Which of P, Q, G, T1 and T2 are needed: 6 electrons in 6 orbitals of the methaniminium ion with the three bonds at N each 40° out of plane

The methaniminium ion (CH₄N⁺, SMILES C=[NH2+]), with the three bonds at N each 40° out of plane. Bond lengths in Å: C–N 1.26; C–H4 1.09; N–H5 1.02. We keep 6 electrons in 6 atom-centred combinations of RHF/def2-SVP orbitals, and freeze the other 10. They are 1 = sp(N→H5), 2 = s(H5), 3 = sp(C→H4), 4 = s(H4), 5 = sp(N), 6 = p(C).

H = Σ h_pq E_pq + ½ Σ (pq|rs)(E_pq E_rs − δ_qr E_ps), where E_pq = a_p†a_q + b_p†b_q, and a and b annihilate up and down electrons. Our bounds are for this finite model, defined by these rounded integrals, with h_pq = h_qp, (pq|rs) = (qp|rs) = (rs|pq) and all others zero. Repulsion integrals under 4 were replaced by their mean field. All energies are in millihartree.
h11 = −3273, h22 = −2399, h33 = −2731, h44 = −2122, h55 = −3169, h66 = −2593, h12 = −371, h13 = 99, h14 = −25, h15 = −111, h16 = 62, h23 = 32, h24 = −38, h25 = −106, h26 = 36, h34 = −414, h35 = 32, h36 = 8, h45 = −1, h46 = −14, h56 = −80
(11|11) = 867, (11|22) = 505, (11|33) = 342, (11|44) = 241, (11|55) = 684, (11|66) = 380, (22|22) = 810, (22|33) = 281, (22|44) = 201, (22|55) = 381, (22|66) = 318, (33|33) = 833, (33|44) = 514, (33|55) = 302, (33|66) = 612, (44|44) = 811, (44|55) = 222, (44|66) = 374, (55|55) = 787, (55|66) = 335, (66|66) = 604
(12|12) = 20, (15|15) = 80, (16|16) = 6, (25|25) = 9, (34|34) = 17, (36|36) = 66, (46|46) = 4, (56|56) = 10
(11|13) = −9, (11|15) = 53, (11|16) = 12, (11|23) = −7, (11|25) = 6, (11|26) = −5, (11|34) = −10, (11|36) = −4, (11|46) = 7, (22|12) = 48, (22|13) = −10, (22|15) = 47, (22|16) = 5, (22|23) = −18, (22|24) = −7, (22|25) = −38, (22|26) = −11, (22|34) = −8, (22|35) = 7, (22|36) = −9, (22|56) = 10, (33|13) = 10, (33|15) = −16, (33|16) = −4, (33|23) = 21, (33|26) = 10, (33|34) = 9, (33|45) = −4, (33|46) = −8, (33|56) = −12, (44|13) = 6, (44|15) = −12, (44|23) = 12, (44|26) = 6, (44|34) = 33, (44|45) = −4, (44|46) = −8, (44|56) = −5, (55|12) = −24, (55|15) = 14, (55|16) = 7, (55|23) = −4, (55|25) = 20, (55|34) = −7, (55|46) = 8, (55|56) = −19, (66|15) = −11, (66|16) = −5, (66|23) = 10, (66|26) = 4, (66|34) = −10, (66|45) = −4, (66|46) = −5, (66|56) = −7
(12|15) = 13, (12|25) = −4, (15|16) = 5, (15|25) = −11, (15|35) = 6, (23|36) = 5, (35|36) = −4, (36|56) = −6

We want the energy E of the lowest singlet to within 0.7. In which order should the standard conditions be added, and which make others redundant? The variational 2-RDM (two-electron reduced density matrix) lower bound, or bootstrap, is a semidefinite program. Its unknowns are the one- and two-body moments (expectation values), and it minimizes ⟨H⟩ under conditions that the true state meets. The moments that it finds, the minimizer, need not be those of any state. They can be taken real, and averaged over spin rotations. They obey the sum rules ⟨N⟩ = 6, ⟨E_pq N⟩ = 6⟨E_pq⟩ and ⟨S²⟩ = 0, with ⟨b_p†a_q S₊⟩ = 0 since S₊ = Σ a_p†b_p annihilates a singlet. The usual conditions are ⟨O†O⟩ ≥ 0 for every O that removes two electrons (the P condition), adds two (Q) or moves one (G), and each splits into a singlet and a triplet block by the spin of O. We start with P alone. We leave aside doublet T2, which is by far the largest block. At each step we try several further conditions, and keep the cheapest that meets the target, or else the cheapest that gains at least two thirds as much as the best.

For orbital 1, say, α1 = a1†a1, β1 = b1†b1, α1′ = 1 − α1, n1 = E11, m1 = 2 − n1, q1 = n1 − 1, S1 is its spin, and z1, s1 and d1 project on zero, single and double occupation. A configuration lists the number of electrons in each orbital. The upper bound comes from a trial state, here the lowest singlet eigenvector, at −12442.338. Its main configurations, with their weights rounded down, are 111120 19.3%, 201120 12.3%, 112020 11.5%, 202020 7.0%, 111111 6.7%, 201111 5.4%. Numbers are computed in floating point unless they are called proved. Proved bounds are rounded outwards. Unproved energies and gains can be off by 1 in their last digit, as we round them so that they add up. Working uses the printed numbers, an expectation value given without working uses the unrounded moments, and a 0 may be a small number rounded.

Step 1. P alone gives −15129.481, which leaves a gap of 2687.143. We show a few of the moments, rounded, in units of 10⁻³. We mostly pick ones that differ a lot from the trial state's, or that a test below depends on.
moment | meaning | trial state | minimizer
q1q4 | excess electrons in sp(N→H5) times excess electrons in s(H4) | −40 | 1591
S1·S3 | spin correlation of sp(N→H5) and sp(C→H4) | −7 | −679
S1·S4 | spin correlation of sp(N→H5) and s(H4) | −1 | −516
S3·S4 | spin correlation of sp(C→H4) and s(H4) | −414 | 4
E43 | an electron from sp(C→H4) to s(H4) | 956 | 1471
E43m3 | an electron from sp(C→H4) to s(H4), times holes in sp(C→H4) | 367 | 1470
E34E15 | electrons from s(H4) to sp(C→H4) and from sp(N) to sp(N→H5) | 28 | 3002
Against the trial state, the minimizer changes the terms of H that move no electrons by −1921.33. Among the others, it saves most on moving an electron from sp(C→H4) to s(H4) (−526.44), then an electron from sp(N) to sp(N→H5) (−448.38).

To find the numbered tests, we scan thousands of simple inequalities at the minimizer, and pick a few that it breaks, favouring short ones with a large estimated gain.

(1) This tests the amplitude for moving two electrons from s(H4) and sp(N) to sp(N→H5) and sp(C→H4) with the G operators u = b1†a4 and v = b5†a3.
⟨u†u⟩ = ⟨β1′α4⟩ = ⟨¼ − ¼ q1 + ¼ q4 − ¼ q1q4 + ⅓ S1·S4⟩ = 250 − ¼(597) + ¼(237) − ¼(1591) + ⅓(−516) ≈ −410, which is already impossible
⟨v†v⟩ = ⟨α3β5′⟩ = ⟨¼ m5 + ¼ q3m5 + ⅓ S3·S5⟩ = ¼(981) + ¼(−555) + ⅓(−467) ≈ −49, which is already impossible
⟨u†v⟩ = ⟨−a3†b1†b5a4⟩ = ⟨−⅙ E14E35 − ⅓ E34E15⟩ = −⅙(−603) − ⅓(3002) ≈ −900
For O = 3u + 2v, ⟨O†O⟩ = 9(−410) + 4(−49) + 12(−900) = −14686, which is impossible. The trial state gives 1672.

(2) This tests the amplitude for moving an electron from sp(C→H4) to s(H4) with the Q operators u = a3†b3†, v = a3†b4† and w = b3†a4†.
⟨u†u⟩ = ⟨α3′β3′⟩ = ⟨½ − ½ q3 − ½ s3⟩ = 500 − ½(765) − ½(1744) = −754.5, which is already impossible
⟨v†v⟩ = ⟨α3′β4′⟩ = ⟨¼ − ¼ q3 − ¼ q4 + ¼ q3q4 − ⅓ S3·S4⟩ = 250 − ¼(765) − ¼(237) + ¼(−1986) − ⅓(4) ≈ −498, which is already impossible
⟨w†w⟩ = ⟨β3′α4′⟩ = ⟨¼ − ¼ q3 − ¼ q4 + ¼ q3q4 − ⅓ S3·S4⟩ = 250 − ¼(765) − ¼(237) + ¼(−1986) − ⅓(4) ≈ −498, which is already impossible
⟨u†v⟩ = ⟨−b4†b3 + b4†b3α3⟩ = ⟨−½ E43m3⟩ = −½(1470) = −735
⟨u†w⟩ = ⟨a4†a3 − a4†a3β3⟩ = ⟨½ E43m3⟩ = ½(1470) = 735
⟨v†w⟩ = ⟨−a3†b4†b3a4⟩ = ⟨⅔ S3·S4⟩ = ⅔(4) ≈ 2.7
For O = u + v − w, ⟨O†O⟩ = −754.5 + (−498) + (−498) + 2(−735) − 2(735) − 2(2.7) ≈ −4696, which is impossible. The trial state gives 497.

Erdahl's T1 condition is ⟨O†O + OO†⟩ ≥ 0 for any sum O of products of three annihilators. The three-body terms cancel. T2 is like T1, but for products of a creator followed by two annihilators. Doublet or quartet limits O to that spin.
A condition's cost is its number of Lagrange multipliers: one for an equation or inequality, and r(r + 1)/2 for each spin block with r rows, which makes 2034 for P, Q and G. Its least eigenvalue is that of its matrix at the current minimizer, in the moments' units, with a row for each distinct product of operators. Its gain is the rise in the bound when we add it and solve again.
condition | cost | least eigenvalue | gain
singlet Q | 231 | −1998 | 2315.895
triplet Q | 120 | −500 | 1449.171
singlet G | 666 | −5996 | 2668.805
triplet G | 666 | −2998 | 2456.916
doublet T1 | 2485 | −1999 | 2658.627
quartet T1 | 210 | −500 | 1450.049
quartet T2 | 4095 | −2998 | 2658.634
We keep singlet Q, and the gap falls to 371.248.

Step 2.
moment | meaning | trial state | minimizer
n6 | electrons in p(C) | 357 | 860
q1m5 | excess electrons in sp(N→H5) times holes in sp(N) | 93 | 1400
S1·S5 | spin correlation of sp(N→H5) and sp(N) | 4 | −214
E15 | an electron from sp(N) to sp(N→H5) | 25 | 224
E21m5 | an electron from sp(N→H5) to s(H5), times holes in sp(N) | 231 | 1037

(3) This tests the spins and occupations of sp(N→H5) and sp(N) with the G operators u = α1′, v = α5 and w = α2′.
⟨u†u⟩ = ⟨α1′⟩ = ⟨½ − ½ q1⟩ = 500 − ½(285) = 357.5
⟨v†v⟩ = ⟨α5⟩ = ⟨1 − ½ m5⟩ = 1000 − ½(682) = 659
⟨w†w⟩ = ⟨α2′⟩ = ⟨½ − ½ q2⟩ = 500 − ½(−473) = 736.5
⟨u†v⟩ = ⟨1 − α1 − α5′ + α1α5′⟩ = ⟨½ − ½ q1 − ¼ m5 + ¼ q1m5 − ⅓ S1·S5⟩ = 500 − ½(285) − ¼(682) + ¼(1400) − ⅓(−214) ≈ 608
⟨u†w⟩ = ⟨1 − α1 − α2 + α1α2⟩ = ⟨¼ − ¼ q1 − ¼ q2 + ¼ q1q2 + ⅓ S1·S2⟩ = 250 − ¼(285) − ¼(−473) + ¼(−317) + ⅓(−312) ≈ 114
⟨v†w⟩ = ⟨1 − α2 − α5′ + α2α5′⟩ = ⟨½ − ½ q2 − ¼ m5 + ¼ q2m5 − ⅓ S2·S5⟩ = 500 − ½(−473) − ¼(682) + ¼(−168) − ⅓(−112) ≈ 561
For O = 2u − 2v + w, ⟨O†O⟩ = 4(357.5) + 4(659) + 736.5 − 8(608) + 4(114) − 4(561) = −1849.5, which is impossible. The trial state gives 845.

(4) This tests the amplitude for moving an electron from sp(N→H5) to s(H5) with the Q operators u = b1†b5† and v = b2†b5†.
⟨u†u⟩ = ⟨β1′β5′⟩ = ⟨¼ m5 − ¼ q1m5 + ⅓ S1·S5⟩ = ¼(682) − ¼(1400) + ⅓(−214) ≈ −251, which is already impossible
⟨v†v⟩ = ⟨β2′β5′⟩ = ⟨¼ m5 − ¼ q2m5 + ⅓ S2·S5⟩ = ¼(682) − ¼(−168) + ⅓(−112) ≈ 175
⟨u†v⟩ = ⟨−b2†b1β5′⟩ = ⟨−⅙ E21m5 − ⅙ E25E51⟩ = −⅙(1037) − ⅙(834) ≈ −312
For O = 2u + v, ⟨O†O⟩ = 4(−251) + 175 + 4(−312) = −2077, which is impossible. The trial state gives 28.6.

condition | cost | least eigenvalue | gain
triplet Q | 120 | −433 | 306.174
singlet G | 666 | −1232 | 361.004
triplet G | 666 | −250 | 285.593
doublet T1 | 2485 | −632 | 363.925
quartet T1 | 210 | −425 | 312.027
quartet T2 | 4095 | −645 | 363.270
We keep triplet Q, and the gap falls to 65.074.

Step 3.
moment | meaning | trial state | minimizer
m5 | holes in sp(N) | 268 | 381
q1m5 | excess electrons in sp(N→H5) times holes in sp(N) | 93 | 284
q2q4 | excess electrons in s(H5) times excess electrons in s(H4) | 45 | −173
S5·S6 | spin correlation of sp(N) and p(C) | −172 | −255
E65 | an electron from sp(N) to p(C) | 611 | 677

(5) This tests the amplitude for moving an electron from sp(N→H5) to s(H5) with the T2 operators u = b2†a1a5, v = b2†a2a5 and w = b1†a1a6, writing (u,v) for ⟨u†v + vu†⟩.
(u,u) = ⟨α1β2′α5 + α1′β2α5′⟩ = ⟨¼ + ¼ q1 − ¼ q2 − ¼ q1q2 − ¼ q1m5 + ¼ q2m5 + ⅓ S1·S2 + ⅓ S1·S5 + ⅓ S2·S5⟩ = 250 + ¼(200) − ¼(−295) − ¼(−284) − ¼(284) + ¼(−246) + ⅓(−410) + ⅓(−4) + ⅓(−20) ≈ 168
(v,v) = ⟨α2β2′α5 + α2′β2α5′⟩ = ⟨½ s2 + ⅔ S2·S5⟩ = ½(602) + ⅔(−20) ≈ 288
(w,w) = ⟨α1β1′α6 + α1′β1α6′⟩ = ⟨½ s1 + ⅔ S1·S6⟩ = ½(625) + ⅔(−54) = 276.5
(u,v) = ⟨a2†a1 − a2†a1β2 − a2†a1α5′⟩ = ⟨½ E21 − ½ E21n2 − ⅙ E21m5 − ⅙ E25E51⟩ = ½(847) − ½(235) − ⅙(231) − ⅙(114) = 248.5
(u,w) = ⟨−a6†b2†b1a5⟩ = ⟨−⅓ E21E65 − ⅙ E61E25⟩ = −⅓(375) − ⅙(−212) ≈ −90
(v,w) = 0
For O = 6u − 5v + 2w, (O,O) = 36(168) + 25(288) + 4(276.5) − 60(248.5) + 24(−90) − 20(0) = −2716, which is impossible. The trial state gives 968.

(6) This tests the amplitude for moving an electron from sp(N→H5) to s(H5) with the T1 operators u = a1a5b5 and v = a2a5b5.
(u,u) = ⟨α1α5β5 + α1′α5′β5′⟩ = ⟨½ + ½ q1 − ½ m5 + z5 − ½ q1m5⟩ = 500 + ½(200) − ½(381) + 3 − ½(284) = 270.5
(v,v) = ⟨α2α5β5 + α2′α5′β5′⟩ = ⟨½ + ½ q2 − ½ m5 + z5 − ½ q2m5⟩ = 500 + ½(−295) − ½(381) + 3 − ½(−246) = 288
(u,v) = ⟨a2†a1 − a2†a1α5′ − a2†a1β5′⟩ = ⟨½ E21 − ½ E21m5⟩ = ½(847) − ½(231) = 308
For O = u − v, (O,O) = 270.5 + 288 − 2(308) = −57.5, which is impossible. The trial state gives 48.

condition | cost | least eigenvalue | gain
singlet G | 666 | −161 | 56.030
triplet G | 666 | −31 | 5.057
doublet T1 | 2485 | −66 | 57.907
quartet T1 | 210 | −55 | 6.560
quartet T2 | 4095 | −77 | 57.699
The last addition has cut the gain of triplet G from 285.593 to 5.057. We keep singlet G, and the gap falls to 9.044.

Step 4. The unit is now 10⁻⁴.
moment | meaning | trial state | minimizer
S3·S4 | spin correlation of sp(C→H4) and s(H4) | −4137 | −4265
S3·S6 | spin correlation of sp(C→H4) and p(C) | 70 | 224
S4·S6 | spin correlation of s(H4) and p(C) | −75 | −216
E15² | a pair from sp(N) to sp(N→H5) | −189 | −377
E63² | a pair from sp(C→H4) to p(C) | −259 | −451
Against the trial state, the minimizer changes the terms of H that move no electrons by −8.38. Among the others, it saves most on moving a pair from sp(N) to sp(N→H5) (−1.50), then a pair from sp(C→H4) to p(C) (−1.27), then an electron from sp(N→H5) to sp(C→H4) (−0.89).

(7) An odd number of electrons in sp(C→H4), s(H4) and p(C) leaves a net spin. With Y = q3 + q4 + n6 − 1 and T = S3 + S4 − S6, Y + 2Tz is odd, so its square is at least 1, and averaging over rotations gives 3Y² + 4T² ≥ 3.
⟨Y²⟩ = ⟨3 − 2 q3 − 2 q4 − n6 − s3 − s4 + 2 d6 + 2 q3q4 + 2 q3n6 + 2 q4n6⟩ = 6321
⟨T²⟩ = ⟨¾ s3 + ¾ s4 + ¾ s6 + 2 S3·S4 − 2 S3·S6 − 2 S4·S6⟩ = 2622
⟨3Y² + 4T² − 3⟩ = 3(6321) + 4(2622) − 30000 = −549, which is impossible. The trial state gives 565.

(8) This tests the amplitude for moving an electron from sp(N→H5) to s(H4) with the T2 operators u = b3†a3a4, v = b3†a1a3 and w = b6†a4a6.
(u,u) = ⟨α3β3′α4 + α3′β3α4′⟩ = ⟨½ s3 + ⅔ S3·S4⟩ = ½(5681) + ⅔(−4265) ≈ −2.8, which is already impossible
(v,v) = ⟨α1α3β3′ + α1′α3′β3⟩ = ⟨½ s3 + ⅔ S1·S3⟩ = ½(5681) + ⅔(−76) ≈ 2790
(w,w) = ⟨α4α6β6′ + α4′α6′β6⟩ = ⟨½ n6 − d6 + ⅔ S4·S6⟩ = ½(3652) − 116 + ⅔(−216) = 1566
(u,v) = ⟨−a4†a1α3 + a4†a1β3⟩ = ⟨⅙ E41 + ⅙ E41q3 + ⅓ E31E43⟩ = ⅙(796) + ⅙(746) + ⅓(−1600) ≈ −276
(u,w) = ⟨a3†b6†b3a6⟩ = ⟨−⅔ S3·S6⟩ = −⅔(224) ≈ −149
(v,w) = 0
For O = 11u + v + w, (O,O) = 121(−2.8) + 2790 + 1566 + 22(−276) + 22(−149) + 2(0) ≈ −5333, which is impossible. The trial state gives 1726.

condition | cost | least eigenvalue | gain
triplet G | 666 | −92 | 3.838
doublet T1 | 2485 | −94 | 7.946
quartet T1 | 210 | −54 | 2.343
quartet T2 | 4095 | −114 | 7.844
We keep doublet T1, and the gap falls to 1.098.

Step 5.
moment | meaning | trial state | minimizer
q3n6 | excess electrons in sp(C→H4) times electrons in p(C) | 498 | 459
S3·S6 | spin correlation of sp(C→H4) and p(C) | 70 | 99
S4·S6 | spin correlation of s(H4) and p(C) | −75 | −111
E31 | an electron from sp(N→H5) to sp(C→H4) | −1134 | −1140
E15² | a pair from sp(N) to sp(N→H5) | −189 | −204

(9) This tests the amplitude for moving an electron from s(H5) to sp(C→H4) with the T1 operators u = a3a4a6, v = a1a2a5 and w = a2a4a6.
(u,u) = ⟨α3α4α6 + α3′α4′α6′⟩ = ⟨¼ − ¼ q3 − ¼ q4 + ¼ q3q4 + ¼ q3n6 + ¼ q4n6 + ⅓ S3·S4 + ⅓ S3·S6 + ⅓ S4·S6⟩ = 15
(v,v) = ⟨α1α2α5 + α1′α2′α5′⟩ = ⟨¼ + ¼ q1 + ¼ q2 + ¼ q1q2 − ¼ q1m5 − ¼ q2m5 + ⅓ S1·S2 + ⅓ S1·S5 + ⅓ S2·S5⟩ = 15
(w,w) = ⟨α2α4α6 + α2′α4′α6′⟩ = ⟨¼ − ¼ q2 − ¼ q4 + ¼ q2q4 + ¼ q2n6 + ¼ q4n6 + ⅓ S2·S4 + ⅓ S2·S6 + ⅓ S4·S6⟩ = 3216
(u,v) = 0
(u,w) = ⟨−a3†a2 + a3†a2α4 + a3†a2α6⟩ = ⟨−⅓ E32 + ⅙ E32q4 + ⅙ E32n6 − ⅙ E42E34 − ⅙ E62E36⟩ = −214
(v,w) = ⟨−a4†a6†a5a1⟩ = ⟨−⅙ E41E65 + ⅙ E61E45⟩ = −136
For O = 11u + 7v + w, (O,O) = 121(15) + 49(15) + 3216 + 154(0) + 22(−214) + 14(−136) = −846, which is impossible. The trial state gives 133.

condition | cost | least eigenvalue | gain
triplet G | 666 | −11 | 0.318
quartet T1 | 210 | −6.9 | 0.260
quartet T2 | 4095 | −9.3 | 0.538
We keep quartet T2, and the gap falls to 0.560.

That meets the target. Have later blocks made earlier ones redundant? We try without each, as long as one of P, Q and G stays whole to keep the moments bounded.
without | cost saved | gap
singlet P | 231 | 1.555
triplet P | 120 | 0.560
singlet Q | 231 | 1.929
triplet Q | 120 | 0.574
singlet G | 666 | 5.698
doublet T1 | 2485 | 1.200
quartet T2 | 4095 | 1.098
We drop triplet P, the most costly that the target can spare.

without | cost saved | gap
singlet P | 231 | 2.457
singlet G | 666 | 5.702
doublet T1 | 2485 | 1.200
quartet T2 | 4095 | 1.098
The target needs each of these.

T2′ extends T2 by letting each of its two squares add its own single annihilators, on any of the same orbitals, to O.
We are left with singlet P, singlet Q, triplet Q, singlet G, doublet T1 and quartet T2, which cost 7828 and leave 0.560. For comparison, P, Q and G leave 5.206, and all nine blocks leave 0.475. Adding all of T2′ to those, at a cost of 30201, would leave 0.034.

For the conditions that we kept, the Lagrange multipliers write H as a constant plus terms with nonnegative expectation values (a sum-of-squares certificate, too long to print). Rounding them and the trial state, checking in exact arithmetic and rounding the result outwards proves −12442.899 ≤ E ≤ −12442.338.
Evaluating the certificate in the trial state shows where the remaining gap is, rounded so as to add up: 0.013 in singlet P, 0.028 in singlet Q, 0.014 in triplet Q, 0.239 in singlet G, 0.142 in doublet T1 and 0.124 in quartet T2.